Model of an ion on its third red and first blue sidebands with a Kerr term: which of two sectors lies lower

A doublet (σz = ±1, σ₊ = σ₋† = |↑⟩⟨↓|) couples to an untruncated oscillator a. In units of a's quantum,
H = a†a + 0.5σz + 0.05a†²a² + 0.1(a³σ₊ + a†³σ₋) + 0.8(a†σ₊ + aσ₋).
E₁ is the lowest energy among the states that H connects to |0,↓⟩ (no quanta), and E₂ the same for |1,↓⟩. Enclose E₂ − E₁.

Bounds are rounded outwards (lower ones down, upper ones up), and pivots are rounded down. Gaps come from the printed numbers.

First sector. a³σ₊ annihilates |0,↓⟩, and a†σ₊ and a†³σ₋ alternately generate |0,↓⟩, |1,↑⟩, |4,↓⟩, |5,↑⟩, |8,↓⟩, …. In this chain d(n) = ⟨n|H|n⟩ and β(n) = ⟨n−1|H|n⟩², counting sites from 0.
|4j,↓⟩: d(2j) = 4j − 0.5 + 0.05(4j)(4j−1) = 0.8j² + 3.8j − 0.5, β(2j) = 0.01(4j)(4j−1)(4j−2).
|4j+1,↑⟩: d(2j+1) = (4j+1) + 0.5 + 0.05(4j+1)(4j) = 0.8j² + 4.2j + 1.5, β(2j+1) = 0.64(4j+1).
Thus d = −0.5, 1.5, 4.1, 6.5, 10.3, 13.1, 18.1, 21.3, … and β = 0, 0.64, 0.24, 3.2, 3.36, 5.76, 13.2, 8.32, ….

Second sector. a³σ₊ annihilates |1,↓⟩, and a†σ₊ and a†³σ₋ alternately generate |1,↓⟩, |2,↑⟩, |5,↓⟩, |6,↑⟩, |9,↓⟩, ….
|4j+1,↓⟩: d(2j) = (4j+1) − 0.5 + 0.05(4j+1)(4j) = 0.8j² + 4.2j + 0.5, β(2j) = 0.01(4j+1)(4j)(4j−1).
|4j+2,↑⟩: d(2j+1) = (4j+2) + 0.5 + 0.05(4j+2)(4j+1) = 0.8j² + 4.6j + 2.6, β(2j+1) = 0.64(4j+2).
Thus d = 0.5, 2.6, 5.5, 8, 12.1, 15, 20.3, 23.6, … and β = 0, 1.28, 0.6, 3.84, 5.04, 6.4, 17.16, 8.96, ….

In the first sector, ψ = (20, −7, 1) has Σψ² = 450 and Σdψ² = −200 + 73.5 + 4.1 = −122.4, and the links subtract 2(140√0.64 + 7√0.24) ≥ 230.85, so ⟨H⟩ ≤ (−122.4 − 230.85)/450 ≤ −0.785. For any weight q > 0, a link can lower the energy by at most qψ(n)² + (β/q)ψ(n−1)², by a completed square. So H ≥ diag R, with R(n) = d(n) − q(n) − β(n+1)/q(n+1) and q(0) = 0. In the second sector, q(2j) = 0.05(4j+1)(4j) and q(2j+1) = 4j+2 give
R(2j) = 0.8j² + 4.2j + 0.5 − 0.05(4j+1)(4j) − 0.64 = 4j − 0.14,
R(2j+1) = 0.8j² + 4.6j + 2.6 − (4j+2) − 0.2(4j+3) = 0.8j² − 0.2j.
Beyond site 3, R(n) ≥ R(5) = 2.8 ≥ x = −0.015, so there the pivots of H − x, eliminated inwards by p(n) = d(n) − x − β(n+1)/p(n+1), are at least q(n). From q(4) = 3.6, rounding down:
p(3): 8.015 − 5.04/3.6 → 6.615
p(2): 5.515 − 3.84/6.615 → 4.934
p(1): 2.615 − 0.6/4.934 → 2.493
p(0): 0.515 − 1.28/2.493 → 0.001
All are positive, so E₂ ≥ −0.015 > −0.785 ≥ E₁.

Conversely, for E₂, ψ = (50, −23, 3, −1) has Σψ² = 3039 and Σdψ² = 1250 + 1375.4 + 49.5 + 8 = 2682.9, and the links subtract 2(1150√1.28 + 69√0.6 + 3√3.84) ≥ 2720.8, so ⟨H⟩ ≤ (2682.9 − 2720.8)/3039 ≤ −0.012. For E₁, q(2j) = 0.05(4j)(4j−1) and q(2j+1) = 4j+1 give
R(2j) = 0.8j² + 3.8j − 0.5 − 0.05(4j)(4j−1) − 0.64 = 4j − 1.14,
R(2j+1) = 0.8j² + 4.2j + 1.5 − (4j+1) − 0.2(4j+2) = 0.8j² − 0.6j + 0.1.
Beyond site 3, R(n) ≥ R(5) = 2.1 ≥ x = −0.788, and from q(4) = 2.8:
p(3): 7.288 − 3.36/2.8 → 6.088
p(2): 4.888 − 3.2/6.088 → 4.362
p(1): 2.288 − 0.24/4.362 → 2.232
p(0): 0.288 − 0.64/2.232 → 0.001
Hence 0.77 ≤ E₂ − E₁ ≤ −0.012 + 0.788 = 0.776.

With more digits, and the two gaps' sum relative to the splitting of about 0.773:
last site kept | E₁ | E₂ | both gaps/splitting | decided | time
1 | [−0.832, −0.780] | [−0.11, 0.01] | 0.22 | yes | 8 ms
2 | [−0.78695, −0.78609] | [−0.0139, −0.0114] | 0.0043 | yes | 8 ms
3 | [−0.78678, −0.78665] | [−0.01365, −0.01322] | 7.2e-4 | yes | 8 ms
4 | [−0.7866782, −0.7866764] | [−0.0133370, −0.0133306] | 1.1e-5 | yes | 10 ms
So 0.7733394 ≤ E₂ − E₁ ≤ 0.7733476 from the last row, against 1 without the coupling. The last row's upper states have ⟨a†a⟩ ≈ 0.120 and ⟨σz⟩ ≈ −0.773, against ⟨a†a⟩ ≈ 1.19 and ⟨σz⟩ ≈ −0.660 (uncertified).

With the couplings scaled by λ:
λ | E₂ − E₁
0.25 | [0.982, 0.983]
0.5 | [0.933, 0.934]
0.75 | [0.860, 0.861]
1 | [0.773, 0.774]
1.25 | [0.676, 0.677]
1.5 | [0.571, 0.572]
2 | [0.342, 0.343]